Anticommutators of three-fermion operators for the Hubbard model on an infinite strip of fused hexagons

The number of electrons is free. h is the hopping below for each spin, plus U(n↑ − ½)(n↓ − ½) on each site of one cell. H is the sum of h over all shifts of the site numbers by multiples of 4. Enclose the ground-state energy per cell, e₀, for
  (a) the hopping (−c₁†c₂ − 3c₁†c₃ − 3c₂†c₄ − c₃†c₅ − c₄†c₆ + h.c.), with U = 32
  (b) the hopping (−c₁†c₂ − 4c₁†c₃ − 4c₂†c₄ − 4c₃†c₅ − 4c₄†c₆ + h.c.), with U = 24
  (c) the hopping (−2c₁†c₂ − 4c₁†c₃ − 4c₂†c₄ − 2c₃†c₅ − 2c₄†c₆ + h.c.), with U = 8
  (d) the hopping (−c₁†c₂ − 4c₁†c₃ − 4c₂†c₄ − 4c₃†c₅ − 4c₄†c₆ + h.c.), with U = 16

Bounds are rounded outwards (lower ones down, upper ones up). Percentages come from the rounded numbers as printed.

(a) For the annihilator χ of one site and spin, let ζ = 2n − 1 for the opposite spin there. Let η be (U/8)ζχ plus each neighbour's annihilator times a share of that bond's hopping. Then η†η + ηη† is the number r², the sum of the squared coefficients. With A = rχ + η and B = rχ − η, A†A + BB† = 2r(r + K), where K is the site's shares of the bonds plus half its interaction. So K ≥ −r. Take, for one translate of each site,
  at c₅, η = 4ζc₅ − (1/2)c₃ − (1/2)c₆ − (3/2)c₇, r² = 16 + 1/4 + 1/4 + 9/4 = 75/4
  at c₆, η = 4ζc₆ − (1/2)c₄ − (1/2)c₅ − (3/2)c₈, r² = 16 + 1/4 + 1/4 + 9/4 = 75/4
  at c₃, η = 4ζc₃ − (3/2)c₁ − (1/2)c₅, r² = 16 + 9/4 + 1/4 = 37/2
  at c₄, η = 4ζc₄ − (3/2)c₂ − (1/2)c₆, r² = 16 + 9/4 + 1/4 = 37/2
Each bond's two shares add up to its hopping, so H is the sum of the K over sites and spins, and e₀ ≥ −2(5√3/2 + 5√3/2 + √74/2 + √74/2) = −10√3 − 2√74 ≥ −34.5252.

For an upper bound, use a product of dimers, between which hopping has mean 0. A dimer with hopping t and repulsions U and U′ has the ground-state energy −√(4t² + (U + U′)²/16), and a lone electron has −U/4. Take the dimers 1–3 and 2–4 in every cell. Then e₀ ≤ −√(36 + 256) − √(36 + 256) = −4√73 ≤ −34.1760.

Hence −34.5252 ≤ e₀ ≤ −34.1760, a gap of 16% of the trial energy's depth below the level of separate atoms (at −32).

(b) Take, for one translate of each site,
  at c₅, η = 3ζc₅ − 2c₃ − (1/2)c₆ − 2c₇, r² = 9 + 4 + 1/4 + 4 = 69/4
  at c₆, η = 3ζc₆ − 2c₄ − (1/2)c₅ − 2c₈, r² = 9 + 4 + 1/4 + 4 = 69/4
  at c₃, η = 3ζc₃ − 2c₁ − 2c₅, r² = 9 + 4 + 4 = 17
  at c₄, η = 3ζc₄ − 2c₂ − 2c₆, r² = 9 + 4 + 4 = 17
So e₀ ≥ −2(√69/2 + √69/2 + √17 + √17) = −4√17 − 2√69 ≥ −33.1057.

Take the dimers 3–5 and 4–6 in every cell. Then e₀ ≤ −√(64 + 144) − √(64 + 144) = −8√13 ≤ −28.8444.

Hence −33.1057 ≤ e₀ ≤ −28.8444, a gap of 88% of the trial energy's depth below the level of separate atoms (at −24).

(c) Take, for one translate of each site,
  at c₅, η = ζc₅ − c₃ − c₆ − (5/2)c₇, r² = 1 + 1 + 1 + 25/4 = 37/4
  at c₆, η = ζc₆ − c₄ − c₅ − (5/2)c₈, r² = 1 + 1 + 1 + 25/4 = 37/4
  at c₃, η = ζc₃ − (3/2)c₁ − c₅, r² = 1 + 9/4 + 1 = 17/4
  at c₄, η = ζc₄ − (3/2)c₂ − c₆, r² = 1 + 9/4 + 1 = 17/4
So e₀ ≥ −2(√37/2 + √37/2 + √17/2 + √17/2) = −2√17 − 2√37 ≥ −20.4118.

Take the dimers 1–3 and 2–4 in every cell. Then e₀ ≤ −√(64 + 16) − √(64 + 16) = −8√5 ≤ −17.8885.

Hence −20.4118 ≤ e₀ ≤ −17.8885, a gap of 26% of the trial energy's depth below the level of separate atoms (at −8).

(d) Take, for one translate of each site,
  at c₅, η = 2ζc₅ − 2c₃ − (1/2)c₆ − 2c₇, r² = 4 + 4 + 1/4 + 4 = 49/4
  at c₆, η = 2ζc₆ − 2c₄ − (1/2)c₅ − 2c₈, r² = 4 + 4 + 1/4 + 4 = 49/4
  at c₃, η = 2ζc₃ − 2c₁ − 2c₅, r² = 4 + 4 + 4 = 12
  at c₄, η = 2ζc₄ − 2c₂ − 2c₆, r² = 4 + 4 + 4 = 12
So e₀ ≥ −2(7/2 + 7/2 + 2√3 + 2√3) = −14 − 8√3 ≥ −27.8565.

Take the dimers 3–5 and 4–6 in every cell. Then e₀ ≤ −√(64 + 64) − √(64 + 64) = −16√2 ≤ −22.6274.

Hence −27.8565 ≤ e₀ ≤ −22.6274, a gap of 79% of the trial energy's depth below the level of separate atoms (at −16).